Lowest level of an undecomino with free and hard walls

· · · A ·
B · C D ·
E F G H I
· J · K ·

In the union of these 11 unit squares, a particle has the energy ∫|∇ψ|² + ∮αψ², so that ∂ψ/∂n + αψ = 0 on the boundary. Here α = ∞ (hard, ψ = 0) along the bottom of J; and α = 0 (free, or Neumann) on every other wall. Bound the lowest eigenvalue λ, in the continuum. Which shared edges matter most to the lower bound?

Bounds are rounded outwards (lower ones down, upper ones up). Gaps and losses come from the printed bounds.

Along a straight run of squares, the energy per unit probability is at least the lowest level of an interval with the same length and end coefficients.

direction | runs | length | α at the ends | level ≥
along x | A, B, J, K | 1 | 0, 0 | 0
along x | CD | 2 | 0, 0 | 0
along x | EFGHI | 5 | 0, 0 | 0
along y | ADHK | 4 | 0, 0 | 0
along y | BE, CG | 2 | 0, 0 | 0
along y | FJ | 2 | 0, ∞ | 0.6168
along y | I | 1 | 0, 0 | 0

No square's two runs are cheaper than A's, so slicing gives only λ ≥ 0.

From above, try a piecewise bilinear ψ with these corner values:

 ·  ·  · 20 20  ·
12 12 18 19 19  ·
11 11 15 18 19 20
11  9 11 18 19 20
 ·  0  0 19 19  ·

Summed over A to K, ∫|∇ψ|² = (6 + 6 + 52 + 4 + 16 + 112 + 190 + 6 + 6 + 610 + 4)/6 = 506/3 and ∫ψ² = (13692 + 4764 + 11050 + 12658 + 3976 + 4816 + 8740 + 12324 + 13692 + 1204 + 12658)/36 = 49787/18. So λ ≤ 3036/49787 ≤ 0.06098.

Hersch's method gives each shared edge its own number p, and adds p∫ψ² over that edge to the energy on one side and −p∫ψ² on the other, which changes nothing in total. Each square then separates into intervals with these Robin coefficients at their ends (α at walls), and λ is at least the lowest square's level. The table gives each interval's two coefficients and its ground state, with rounded constants and coordinates measured within the square, and adds up the exact levels, each rounded down.

square | x ends: ground state | y ends: ground state | level ≥
A | (0, 0): 1 | (0.05, 0): cos(0.222(1−y)) | 0.0491
B | (0, 0): 1 | (0.05, 0): cos(0.222(1−y)) | 0.0491
C | (0, −0.106): cosh(0.331x) | (0.169, 0): cos(0.400(1−y)) | −0.1099 + 0.1598 = 0.0499
D | (0.106, 0): cos(0.320(1−x)) | (−0.001, −0.05): cosh(0.228y − 0.0044) | 0.1023 − 0.0519 = 0.0504
E | (0, 0.104): cos(0.317x) | (0, −0.05): cosh(0.225y) | 0.1004 − 0.0509 = 0.0495
F | (−0.104, −0.498): cosh(0.825x − 0.13) | (0.983, 0): cos(0.855(1−y)) | −0.6811 + 0.7309 = 0.0498
G | (0.498, −0.162): cos(0.479x − 0.81) | (0, −0.169): cosh(0.423y) | 0.2292 − 0.1790 = 0.0502
H | (0.162, −0.05): cos(0.316x − 0.47) | (−0.05, 0.001): cosh(0.223(1−y) + 0.0045) | 0.1001 − 0.0499 = 0.0502
I | (0.05, 0): cos(0.222(1−x)) | (0, 0): 1 | 0.0491
J | (0, 0): 1 | (∞, −0.983): sin(0.225y) | 0.0508
K | (0, 0): 1 | (0, 0.05): cos(0.222y) | 0.0491

Hence λ ≥ 0.0491, set by A, B, I and K. Subdividing tightens this. Each row below uses the optimal p on its grid for the lower bound, and Rayleigh–Ritz with piecewise biquadratic functions for the upper one. Graded parts grow as 1:3:5:… from both ends.

parts per side | numbers p | functions | lower | upper | gap/upper | time
1 | 11 | 64 | 0.0497 | 0.0546 | 9.0% | 5 ms
2 equal | 66 | 216 | 0.0517 | 0.0540 | 4.3% | 20 ms
4 graded | 308 | 784 | 0.05300 | 0.05365 | 1.2% | 30 ms
8 graded | 1320 | 2976 | 0.05341 | 0.05359 | 0.34% | 80 ms
16 graded | 5456 | 11584 | 0.053528 | 0.053574 | 0.086% | 0.5 s

The undivided squares give 0.0497 with optimal p. Here one edge at a time is held at p = 0, a plain Neumann cut, and the others are re-optimized. At A–D, B–E, E–F, F–G, F–J, H–I or H–K that leaves only λ ≥ 0. The other cuts cost less:

edge | size of its best p | λ ≥ | loss
G–H | 0.16 | 0.0424 | 0.0073
C–G | 0.17 | 0.0428 | 0.0069
C–D | 0.11 | 0.0462 | 0.0035
D–H | 0.001 | 0.0497 | <0.0001